Two equal rooms joined by one door

The hard box 0 < x < 14, 0 < y < 5 has a thin hard wall at x = 7, open for 1 < y < 2. Bound the lowest levels of the continuum −∇².

Bounds, including those on the lowest level's shift, are rounded outwards (lower ones down, upper ones up). Gaps and the shift come from the printed numbers.

Without the wall, the first levels are 221π²/4900 = 0.4451 and 74π²/1225 = 0.5962047. With the door shut, the first is 74π²/1225 = 0.5962047. At energy E, the mode sin qy with q = mπ/5 has κ = √(q² − E), and with unit value at the wall and zero at both ends, its slope drops there by D = 2κ coth 7κ.

Weinstein's method lowers the levels by relaxing ψ = 0 on the wall to the single condition ∫gψ dy = 0. Take g = 1 on (0, 0.75), 7 on (0.75, 1), 12 on (2, 2.25) and 3 on (2.25, 5), so that G = ∫g sin qy dy = [1 + 6 cos(3q/4) − 7 cos(q) + 12 cos(2q) − 9 cos(9q/4) − 3 cos(5q)]/q. At E = 0.585:

m | κ | D | G | G²/D ≤
1 | 0.436137i | −9.816 | 9.523 | −9.238
2 | 0.9971 | 1.994 | −1.4205 | 1.012
3 | 1.723 | 3.446 | 0.785 | 0.179
4 | 2.394 | 4.788 | −0.702 | 0.103
5 | 3.047 | 6.094 | 3.945 | 2.554
6 | 3.6915 | 7.383 | 1.845 | 0.462
7 | 4.331 | 8.662 | −0.330 | 0.013
8 | 4.968 | 9.936 | −4.279 | 1.843
9 | 5.603 | 11.21 | −1.692 | 0.256
10 | 6.236 | 12.47 | 0.477 | 0.019

The later terms add at most 1.985, for a total of at most −0.812. A negative total means that the constraint removes the one level below E, so λ₁ ≥ 0.585. From above, let ψ solve −∇²ψ = Eψ in each room. Across the door it is piecewise linear, with 0 at the ends and 1 at 1.5. Its transform is F = [−2 sin(q) + 4 sin(3q/2) − 2 sin(2q)]/q². At E = 0.592:

m | κ | D | F | F²D ≤
1 | 0.44409i | −26.935 | 0.4012 | −4.335
2 | 0.9935 | 1.987 | 0.460 | 0.421
3 | 1.721 | 3.442 | 0.143 | 0.071
4 | 2.3926 | 4.785 | −0.257 | 0.317
5 | 3.046 | 6.092 | −0.4053 | 1.001
6 | 3.6906 | 7.381 | −0.2166 | 0.347
7 | 4.3304 | 8.661 | 0.1015 | 0.090
8 | 4.9673 | 9.935 | 0.2724 | 0.738
9 | 5.602 | 11.20 | 0.1974 | 0.437
11 | 6.869 | 13.74 | −0.132 | 0.240

The modes that the table skips have F = 0. The later terms add at most 0.411, for a total of at most −0.262. This has the sign of ∫|∇ψ|² − Eψ², so λ₁ ≤ 0.592. With several functions of each kind the sums become matrices, whose negative eigenvalues count the levels. The first row below starts afresh, with a constant g on each piece of wall and a single hat function in each door, and later rows subdivide these, most finely near the wall's tips. Levels that the first row already fixes to within 0.05% are left out.

functions g, ψ | λ₁ | λ₃ | λ₅ | λ₁'s gap/shift | time
2, 1 | 0.578 to 0.592 | 1.117 to 1.182 | 1.714 to 1.774 | 223% | 70 ms
7, 3 | 0.5887 to 0.5908 | 1.168 to 1.178 | 1.767 to 1.772 | 33% | 0.1 s
14, 7 | 0.58966 to 0.59012 | 1.172 to 1.175 | 1.769 to 1.771 | 7.3% | 0.2 s
29, 17 | 0.589887 to 0.589925 | 1.173 to 1.174 | 1.770 to 1.771 | 0.61% | 0.2 s

The shift of λ₁ from the shut room is 0.006279 to 0.006318, and the table divides by the first. This shift is also the splitting from the lowest odd state, since that ignores the door.